Energy bounds for the spin-½ Heisenberg chain with bonds from the substitution A → AB, B → AAAB

An infinite chain has spins Sₙ of length ½ (ħ = 1). A bond of type A adds Sₙ·Sₙ₊₁ to H, and one of type B adds 0.5 Sₙ·Sₙ₊₁. The letters are those of the infinite word that A → AB, B → AAAB generates. Bound the ground-state energy per site, e.

Bounds are rounded outwards (lower ones down, upper ones up). Gaps come from the printed bounds.

The word begins ABAAABABABABAAABABAAABAB. The letter counts transform by [[1, 3], [1, 1]], with leading eigenvalue 1 + √3, so A and B have frequencies (3 − √3)/2 and (−1 + √3)/2. Counting longer words in the substituted ones gives theirs likewise. Share each term equally among the windows of three spins that hold it. H is the sum of the windows' operators, so e is at least the mean of their lowest levels.

bonds | frequency | operator | lowest level
AA | 2 − √3 | 0.5 S₁·S₂ + 0.5 S₂·S₃ | −0.5
AB | (−1 + √3)/2 | 0.5 S₁·S₂ + 0.25 S₂·S₃ | −(3 + 2√3)/16 ≈ −0.4040
BA | (−1 + √3)/2 | 0.25 S₁·S₂ + 0.5 S₂·S₃ | −(3 + 2√3)/16 ≈ −0.4040

So e ≥ −0.4298.

On four spins equal shares give −0.4507. Shares may depend on the word, if they still add up along the chain. These optimized and rounded ones do better:

bonds | frequency | operator | lowest level
AAA | (2 − √3)/2 | 0.25 S₁·S₂ + 0.5 S₂·S₃ + 0.25 S₃·S₄ | −0.5
AAB | (2 − √3)/2 | 0.25 S₁·S₂ + 0.75 S₂·S₃ + 0.25 S₃·S₄ | −(5 + 2√7)/16 ≈ −0.6432
ABA | (−1 + √3)/2 | 0 | 0
BAA | (2 − √3)/2 | 0.25 S₁·S₂ + 0.75 S₂·S₃ + 0.25 S₃·S₄ | −(5 + 2√7)/16 ≈ −0.6432
BAB | (−3 + 2√3)/2 | 0.25 S₁·S₂ + S₂·S₃ + 0.25 S₃·S₄ | −(3 + 2√3)/8 ≈ −0.8080

So e ≥ −0.4269.

On five spins equal shares give −0.4175. These optimized and rounded ones do better:

bonds | frequency | operator | lowest level
AAAB | (2 − √3)/2 | 0.24 S₁·S₂ + 0.44 S₂·S₃ + 0.58 S₃·S₄ + 0.18 S₄·S₅ | −0.6907
AABA | (2 − √3)/2 | 0.06 S₁·S₂ + 0.12 S₂·S₃ + 0.08 S₃·S₄ + 0.06 S₄·S₅ | −0.1527
ABAA | (2 − √3)/2 | 0.06 S₁·S₂ + 0.06 S₂·S₃ + 0.12 S₃·S₄ + 0.06 S₄·S₅ | −0.1477
ABAB | (−3 + 2√3)/2 | 0.06 S₁·S₂ + 0.12 S₂·S₃ + 0.44 S₃·S₄ + 0.12 S₄·S₅ | −0.3898
BAAA | (2 − √3)/2 | 0.18 S₁·S₂ + 0.58 S₂·S₃ + 0.44 S₃·S₄ + 0.24 S₄·S₅ | −0.6907
BABA | (−3 + 2√3)/2 | 0.12 S₁·S₂ + 0.44 S₂·S₃ + 0.14 S₃·S₄ + 0.06 S₄·S₅ | −0.3929

So e ≥ −0.4070.

From above, cut the chain into blocks in symmetrized ground states, so that cut bonds average to zero. For example, open blocks have ground energies −0.750 for A, −0.375 for B, −1.616 for AAA, −1.286 for AAB, −1.526 for ABA and −1.000 for BAB. Optimized cuts give e ≤ −0.37499 for blocks of up to 2 spins, −0.391 for 4, −0.3957 for 6, −0.3971 for 8, −0.3979 for 10, −0.3983 for 12 and −0.3988 for 14. With up to six, the main blocks are AAABA (51% of the spins), ABAAA (29%) and ABABA (15%). After 7 substitutions A and B become blocks of 896 and 1552 spins that tile the chain with the frequencies of A and B. On them, matrix-product states of bond dimension 16 have energies of at most −359.30 and −622.40, so the mean energy over the mean length gives e ≤ −0.4010.

In the optimized lower bounds below, each window may pass to the next any operator on their common spins, which can beat the shares printed above. A gap is the distance to −0.4010, as a fraction of |e| ≈ 0.4010.

spins | words | equal shares | gap | optimized | gap | time
3 | 3 | −0.4298 | 7.2% | −0.4298 | 7.2% | 0.06 s
4 | 5 | −0.4507 | 12% | −0.426 | 6.2% | 0.2 s
5 | 6 | −0.4175 | 4.1% | −0.4068 | 1.4% | 0.3 s
6 | 7 | −0.424 | 5.7% | −0.4064 | 1.3% | 0.4 s
7 | 8 | −0.413 | 3.0% | −0.4024 | 0.35% | 0.9 s
8 | 10 | −0.414 | 3.2% | −0.4023 | 0.32% | 3 s

Hence −0.4023 ≤ e ≤ −0.4010. The lower bound comes from the optimized windows of eight spins in this table, by a separate certificate that is not printed.